One electron on the bare nuclei of C₃HFO (SMILES C#CC(=O)F)

The 6 nuclei of C₃HFO are fixed by this idealized Z-matrix, in bohr and degrees:
C1
C2 C1 2.25
C3 C2 2.7 C1 180
O4 C3 2.3 C2 123
F5 C3 2.55 C2 118 O4 180
H6 C1 2 C2 180
One nonrelativistic electron in ℝ³ has H = −½Δ − Σ Zᵢ/rᵢ in atomic units. We enclose the deepest levels of this ion, C₃HFO³⁵⁺.

Bounds are rounded outwards (lower ones down, upper ones up). Percentages come from the printed numbers.

Near a nucleus Z, the other 5 attract by Φ + U₁ + U₂ + …, where the multipole Uₗ has the angular mean square (Mₗrˡ)²/(2l+1), so M₁ is the field. Its 1s level should be near e = −Z²/2 − Φ. Distances are shown rounded, but all sums use them unrounded.
C1: Φ = 6/2.25 + 6/4.95 + 8/6.50 + 9/6.55 + 1/2 ≈ 6.985, so e ≈ −24.985. The fields, 1.2 from C2, 0.25 from H6, 0.24 from C3, 0.21 from F5 and 1 more, combine to M₁ = 1.56; M₂ = 0.753 and M₃ = 0.188.
C2: Φ = 6/2.25 + 6/2.7 + 8/4.40 + 9/4.50 + 1/4.25 ≈ 8.943, so e ≈ −26.943. The fields, 1.2 from C1, 0.82 from C3, 0.44 from F5, 0.41 from O4 and 1 more, combine to M₁ = 0.341; M₂ = 0.974 and M₃ = 0.108.
C3: Φ = 6/4.95 + 6/2.7 + 8/2.3 + 9/2.55 + 1/6.95 ≈ 10.586, so e ≈ −28.586. The fields, 1.5 from O4, 1.4 from F5, 0.82 from C2, 0.24 from C1 and 1 more, combine to M₁ = 0.388; M₂ = 0.811 and M₃ = 0.499.
O4: Φ = 6/6.50 + 6/4.40 + 6/2.3 + 9/4.18 + 1/8.43 ≈ 7.168, so e ≈ −39.168. The fields, 1.1 from C3, 0.51 from F5, 0.31 from C2, 0.14 from C1 and 1 more, combine to M₁ = 1.96; M₂ = 0.618 and M₃ = 0.227.
F5: Φ = 6/6.55 + 6/4.50 + 6/2.55 + 8/4.18 + 1/8.45 ≈ 6.634, so e ≈ −47.134. The fields, 0.92 from C3, 0.46 from O4, 0.30 from C2, 0.14 from C1 and 1 more, combine to M₁ = 1.69; M₂ = 0.481 and M₃ = 0.156.

Cutting space into disjoint balls and their exterior, with Neumann conditions, lowers every level. For a nucleus alone in a ball of radius d, the slopes of hydrogen's regular s and p solutions at Zd give floors, in units of Z²: F (d = 1.2) has its first two levels above −0.501×81 and −0.136×81; O (d = 1) has its first two levels above −0.501×64 and −0.159×64; C (d = 0.8) has its first two levels above −0.509×36 and −0.193×36; H (d = 0.6) has no level under −2.557. In C3's ball the others attract by at most Σ Z/(distance − 0.8) ≈ 6/4.15 + 6/1.9 + 8/1.5 + 9/1.75 + 1/6.15, which rounds up to 15.3. The exterior's potential is harmonic, so it is lowest on some ball's surface. For each ball, here are that attraction, the floors under its first two levels, and the floor under the potential on its surface.
ball | others | first | second | surface
C1 | 9.4 | −27.8 | −16.4 | −16.9
C2 | 12.3 | −30.7 | −19.3 | −19.8
C3 | 15.3 | −33.7 | −22.3 | −22.8
O4 | 10.5 | −42.6 | −20.7 | −18.5
F5 | 10.3 | −50.9 | −21.4 | −17.8
H6 | 9.1 | −11.7 | – | −10.8
So at most 5 levels lie under ρ = −22.8, set by C3's surface, and the ground energy is at least −50.9, against −648 for the united atom.

With that count, Temple's lower bound lies about σ²/(−22.8 − e) under the energy of a trial function with variance σ². A plain 1s has σ² ≈ M₁²/Z² + 9M₂²/2Z⁴ + 45M₃²/Z⁶. The factor 1 + Σ Uₗ(1/(lZ²) + r/((l+1)Z)), over l ≤ L, cancels those multipoles and gains about 9M₁²/4Z⁴ + 15M₂²/2Z⁶ + 525M₃²/8Z⁸.
C1: σ² ≈ 1.56²/36 + 0.753²/288 + 0.188²/1037 ≈ 0.070, and with every remainder bounded it is at most 0.071, costing 0.071/2.19 = 0.032. Polarizing gains 0.0042 + 9.1×10⁻⁵ + 1.4×10⁻⁶, and leaves σ² ≤ 0.0031, 0.00032, 0.00025 for L = 1, 2, 3.
C2: σ² ≈ 0.341²/36 + 0.974²/288 + 0.108²/1037 ≈ 0.0065, and with every remainder bounded it is at most 0.0067, costing 0.0067/4.14 = 0.0016. Polarizing gains 0.00020 + 0.00015 + 4.6×10⁻⁷, and leaves σ² ≤ 0.0035, 3.9×10⁻⁵, 3.2×10⁻⁵ for L = 1, 2, 3.
C3: σ² ≈ 0.388²/36 + 0.811²/288 + 0.499²/1037 ≈ 0.0067, and with every remainder bounded it is at most 0.0070, costing 0.0070/5.79 = 0.0012. Polarizing gains 0.00026 + 0.00011 + 9.7×10⁻⁶, and leaves σ² ≤ 0.0028, 0.00033, 3.6×10⁻⁵ for L = 1, 2, 3.
O4: σ² ≈ 1.96²/64 + 0.618²/910 + 0.227²/5825 ≈ 0.060, and with every remainder bounded it is at most 0.061, costing 0.061/16.4 = 0.0037. Polarizing gains 0.0021 + 1.1×10⁻⁵ + 2.0×10⁻⁷, and leaves σ² ≤ 0.00063, 5.0×10⁻⁵, 3.7×10⁻⁵ for L = 1, 2, 3.
F5: σ² ≈ 1.69²/81 + 0.481²/1458 + 0.156²/11810 ≈ 0.035, and with every remainder bounded it is at most 0.036, costing 0.036/24.3 = 0.0015. Polarizing gains 0.00098 + 3.3×10⁻⁶ + 3.7×10⁻⁸, and leaves σ² ≤ 0.00022, 1.1×10⁻⁵, 7.5×10⁻⁶ for L = 1, 2, 3.

Lehmann's method treats the 5 functions together: if (H−λ)(H−ρ) is negative on the span of m of them, m levels lie between λ and ρ. Terms between sites are bounded by Cauchy–Schwarz. This and Ritz's upper bounds take 0.5 s of interval arithmetic. The table has each level's enclosure without polarization, its widths before rounding as L grows, and the best enclosure.
level | near | L=0 | widths at L=1, 2, 3 | best | width/Φ
1 | F5 | [−47.1359, −47.1343] | 9×10⁻⁶, 4×10⁻⁷, 3×10⁻⁷ | [−47.1353475, −47.1353471] | 6×10⁻⁶%
2 | O4 | [−39.1717, −39.1679] | 4×10⁻⁵, 3×10⁻⁶, 2×10⁻⁶ | [−39.170051, −39.170048] | 4×10⁻⁵%
3 | C3 | [−28.5872, −28.5859] | 0.0005, 6×10⁻⁵, 8×10⁻⁶ | [−28.586287, −28.586278] | 9×10⁻⁵%
4 | C2 | [−26.9444, −26.9427] | 0.0008, 1×10⁻⁵, 1×10⁻⁵ | [−26.943115, −26.943104] | 0.0001%
5 | C1 | [−25.018, −24.985] | 0.001, 0.0001, 0.0001 | [−24.9897, −24.9895] | 0.003%

The C levels spread over at least 3.59, from C3 up to C1. To more digits C1's e is in [−24.9851527, −24.9851526], so level 5 lies between 0.00434 and 0.00455 below it. The balls' −50.9 was 8.0% too low.